Ground state of a quantum graph with two independent loops and eight Dirichlet ends

The wires are AB, AD, BC, CD, CE, CF, EG, FI, GH, HI, AO, BO, DO, EO, FO, GO, HO, IO of length 1. On each, the Hamiltonian is −d²/dx². At an end marked O, ψ = 0. At the vertices A to I, ψ is continuous and its outgoing slopes add up to zero. Bound the lowest level λ₁.

Bounds are rounded outwards (lower ones down, upper ones up), and the tabulated energies are rounded up. Gaps come from the printed bounds.

The total length is 18, and every point has two routes to O that share no wire, so rearrangement onto an interval gives λ₁ ≥ π²/324 ≥ 0.0304.

The torsion function w solves −w″ = 1. Its vertex values, named after the vertices, obey Σ(own − neighbour's)/ℓ = Σℓ/2, summed over a vertex's wires, of lengths ℓ:

6A − 2B − 2D = 3
−2A + 6B − 2C = 3
−B + 4C − D − E − F = 2
−2A − 2C + 6D = 3
−2C + 6E − 2G = 3
−2C + 6F − 2I = 3
−2E + 6G − 2H = 3
−2G + 6H − 2I = 3
−2F − 2H + 6I = 3

So (A, B, C, D, E, F, G, H, I) = (519, 555, 699, 555, 545, 545, 489, 475, 489)/298.

wire | ℓ | w, with x from the first end | maximum | ∫w | ∫w²
AB | 1 | 519/298 + 185x/298 − x²/2 | 1.934 at x = 185/298 | 1.8853 | 3.557
AD | 1 | 519/298 + 185x/298 − x²/2 | 1.934 at x = 185/298 | 1.8853 | 3.557
BC | 1 | 555/298 + 293x/298 − x²/2 | 2.346 at x = 293/298 | 2.1874 | 4.805
CD | 1 | 699/298 + 5x/298 − x²/2 | 2.346 at x = 5/298 | 2.1874 | 4.805
CE | 1 | 699/298 − 5x/298 − x²/2 | 2.3456 at C | 2.1706 | 4.735
CF | 1 | 699/298 − 5x/298 − x²/2 | 2.3456 at C | 2.1706 | 4.735
EG | 1 | 545/298 + 93x/298 − x²/2 | 1.878 at x = 93/298 | 1.8182 | 3.310
FI | 1 | 545/298 + 93x/298 − x²/2 | 1.878 at x = 93/298 | 1.8182 | 3.310
GH | 1 | 489/298 + 135x/298 − x²/2 | 1.744 at x = 135/298 | 1.7008 | 2.894
HI | 1 | 475/298 + 163x/298 − x²/2 | 1.744 at x = 163/298 | 1.7008 | 2.894
AO | 1 | 519/298 − 185x/149 − x²/2 | 1.742 at A | 0.9541 | 1.165
BO | 1 | 555/298 − 203x/149 − x²/2 | 1.862 at B | 1.0145 | 1.320
DO | 1 | 555/298 − 203x/149 − x²/2 | 1.862 at D | 1.0145 | 1.320
EO | 1 | 545/298 − 198x/149 − x²/2 | 1.829 at E | 0.9978 | 1.276
FO | 1 | 545/298 − 198x/149 − x²/2 | 1.829 at F | 0.9978 | 1.276
GO | 1 | 489/298 − 170x/149 − x²/2 | 1.641 at G | 0.9038 | 1.043
HO | 1 | 475/298 − 163x/149 − x²/2 | 1.594 at H | 0.8803 | 0.988
IO | 1 | 489/298 − 170x/149 − x²/2 | 1.641 at I | 0.9038 | 1.043

For a positive function, the least value of −w″/w is a lower bound (Barta), so λ₁ ≥ 1/max w ≥ 0.4262. As a trial state, w gives λ₁ ≤ ∫w/∫w² ≈ 27.191/48.033, at most 0.5661.

Grounding one more vertex (ψ = 0 there) gives a lowest level of at most λ₂. The new torsion function peaks at 1.925 for A, 1.703 for B, 1.420 for C, 1.703 for D, 1.752 for E, 1.752 for F, 2.102 for G, 2.185 for H and 2.102 for I. With C grounded it has A = 15/14, B = 6/7, D = 6/7, E = 11/12, F = 11/12, G = 5/4, H = 4/3, I = 5/4 and peaks on GH and on HI, so Barta gives λ₂ ≥ 0.704.

With more digits, the energy of w is 27.191275/48.032911 ≈ 0.5660968, and its variance is 18/48.032911 − 0.5660968² ≈ 0.0542775. Temple's bound is 0.5660968 − 0.0542775/(0.704 − 0.5660968), so λ₁ ≥ 0.1725, no better than Barta's 0.4262. Each further step solves −v″ = w and replaces w by v. The table gives its energy and variance, and Temple's bound both with λ₂ ≥ 0.704 and with λ₂ ≥ 0.986, which an exact count of levels proves.

step | upper | variance | lower, with 0.704 | with 0.986 | smaller gap/upper | time so far
1 | 0.566097 | 0.054278 | 0.1725 | 0.4368 | 23% | <1 ms
2 | 0.5575 | 0.00097 | 0.5508 | 0.5552 | 0.41% | 3 ms
3 | 0.5563848 | 0.0001954 | 0.55506 | 0.55592 | 0.084% | 5 ms
4 | 0.556103 | 5.5×10⁻⁵ | 0.55573 | 0.55597 | 0.024% | 7 ms